Spin-polarized electrons in a Landau level at ν = 4/9 with V₁, V₃, V₅ and V₇ repulsion: bounds in the thermodynamic limit

Spin-polarized electrons are restricted to a Landau level of the infinite plane, at filling ν = 4/9. Pairs of relative angular momentum m have the energies V₁ = 1, V₃ = 0.6, V₅ = 0.4 and V₇ = 0.2, and the others none. The magnetic length is 1. Bound e, the least energy per particle of a translation-invariant state.

Bounds are rounded outwards (lower ones down, upper ones up). Gaps come from the printed numbers.

Uniform Hartree–Fock has e₀ = 2ν Σ V_m = 88/45. Fourier components b_G of the local filling add Σ b_G² U(G)/(2ν), where U = 4 Σ V_m L_m(G²) exp(−G²/2) = (44/5 − (124/5) G² + 20 G⁴ − (116/15) G⁶ + (3/2) G⁸ − (23/150) G¹⁰ + (7/900) G¹² − (1/6300) G¹⁴) exp(−G²/2). These periodic states (the crystals are triangular), averaged over translations, bound e from above. Each shows its first shells with |b_G| > 0.002, with U at the unrounded G, and r collects the other shells and the rounding.
Stripes of wave number 1.1, G ≈ 1.10, 2.20, 3.30: e₀ + (9/8)·[2·0.313²·(−1.521) + 2·0.054²·(−1.203) + 2·0.092²·(−0.758) + r] ≤ 1.594, with r ≈ −0.004.
Electron crystal, G ≈ 1.80, 3.11, 3.59: e₀ + (9/8)·[6·0.197²·(−1.120) + 6·0.045²·(−0.780) + 6·0.010²·(−0.656) + r] ≤ 1.650, with r ≈ −0.001.
Two-electron bubbles, G ≈ 1.27, 2.20, 2.54: e₀ + (9/8)·[6·0.177²·(−1.344) + 6·0.027²·(−1.204) + 6·0.055²·(−0.935) + r] ≤ 1.618, with r ≈ −0.026.
Three-electron bubbles, G ≈ 1.04, 1.80, 2.07: e₀ + (9/8)·[6·0.173²·(−1.495) + 6·0.036²·(−1.120) + 6·0.058²·(−1.239) + r] ≤ 1.589, with r ≈ −0.024.

The pair projector on m has the Fourier transform 4π L_m(q²) exp(−q²/2), with Laguerre's L_m. A positive-definite interaction costs at least its Hartree energy less its self-energy, which for that projector is ν − (−1)^m per particle. Pairs with even m don't occur, so their energies can be changed freely, and the others can be lowered. So use any pair energies w_m with w_m ≤ V_m for odd m and P(x) = Σ w_m L_m(x) ≥ 0 for x = q² ≥ 0. Then e ≥ −(5/9) Σ_even w_m + (13/9) Σ_odd w_m.
With w₀, …, w₄ = 1.882, 1, 0.77, 0.416, 0.209, Σ w_m L_m(x) = 4.277 − 4.624 x + 3.272 x²/2! − 1.252 x³/3! + 0.209 x⁴/4!. An exact root count shows P ≥ 0, with local minima of 0.00099 at q ≈ 1.51 and 0.0052 at q ≈ 3.11. So e ≥ (−5/9)·2.861 + (13/9)·1.416 ≥ 0.455.
With w₀, …, w₈ = 1.547, 1, 0.903, 0.6, 0.478, 0.379, 0.302, 0.176, 0.08, Σ w_m L_m(x) = 5.465 − 12.097 x + 19.827 x²/2! − 22.982 x³/3! + 18.663 x⁴/4! − 10.367 x⁵/5! + 3.774 x⁶/6! − 0.816 x⁷/7! + 0.08 x⁸/8!. An exact root count shows P ≥ 0, with local minima of 0.0018 at q ≈ 1.15, 0.0041 at q ≈ 2.13, 0.11 at q ≈ 3.50 and 5.3 at q ≈ 4.76. So e ≥ (−5/9)·3.31 + (13/9)·2.155 ≥ 1.273.

The table gives the best such bound, with w_m to six places, as more m are used, so its rows are separate certificates that can beat the more coarsely rounded working above. It also describes the dual optimum (uncertified): the rings where P = 0, which carry all its structure factor, and its pairs per particle in each channel, which would be 8/9 without correlations.
m ≤ | e ≥ | gap | first rings, q | pairs, m = 1, 3, … | time
0 | 0.000 | 433% | – | – | 7 ms
2 | 0.000 | 433% | – | – | 0.1 s
4 | 0.456 | 309% | 1.51, 3.11 | 0.46, 0 | 0.5 s
6 | 0.938 | 177% | 1.26, 2.53, 4.00 | 0.65, 0.48, 0 | 0.5 s
8 | 1.276 | 85% | 1.15, 2.13, 3.50 | 0.38, 1.50, 0, 0 | 0.6 s
12 | 1.278 | 85% | 1.15, 2.13, 3.49 | 0.37, 1.51, 0, 0 | 0.5 s
20 | 1.288 | 82% | 1.12, 2.13, 3.44 | 0.43, 1.41, 0.03, 0 | 1 s
32 | 1.289 | 82% | 1.12, 2.13, 3.44 | 0.41, 1.48, 0, 0 | 1 s
So 1.289 ≤ e ≤ 1.589, with the lower bound from the row m ≤ 32, whose own certificate isn't printed. Gaps are shares of e₀ − 1.589 ≈ 0.367, and include the trial state's error.

Other fillings, with m ≤ 20:
ν | e ≥ | e ≤ | best state tried
1/6 | 0.000 | 0.154 | electron crystal
1/4 | 0.285 | 0.647 | two-electron bubbles
1/3 | 0.710 | 1.011 | two-electron bubbles
2/5 | 1.053 | 1.370 | two-electron bubbles
1/2 | 1.596 | 1.870 | three-electron bubbles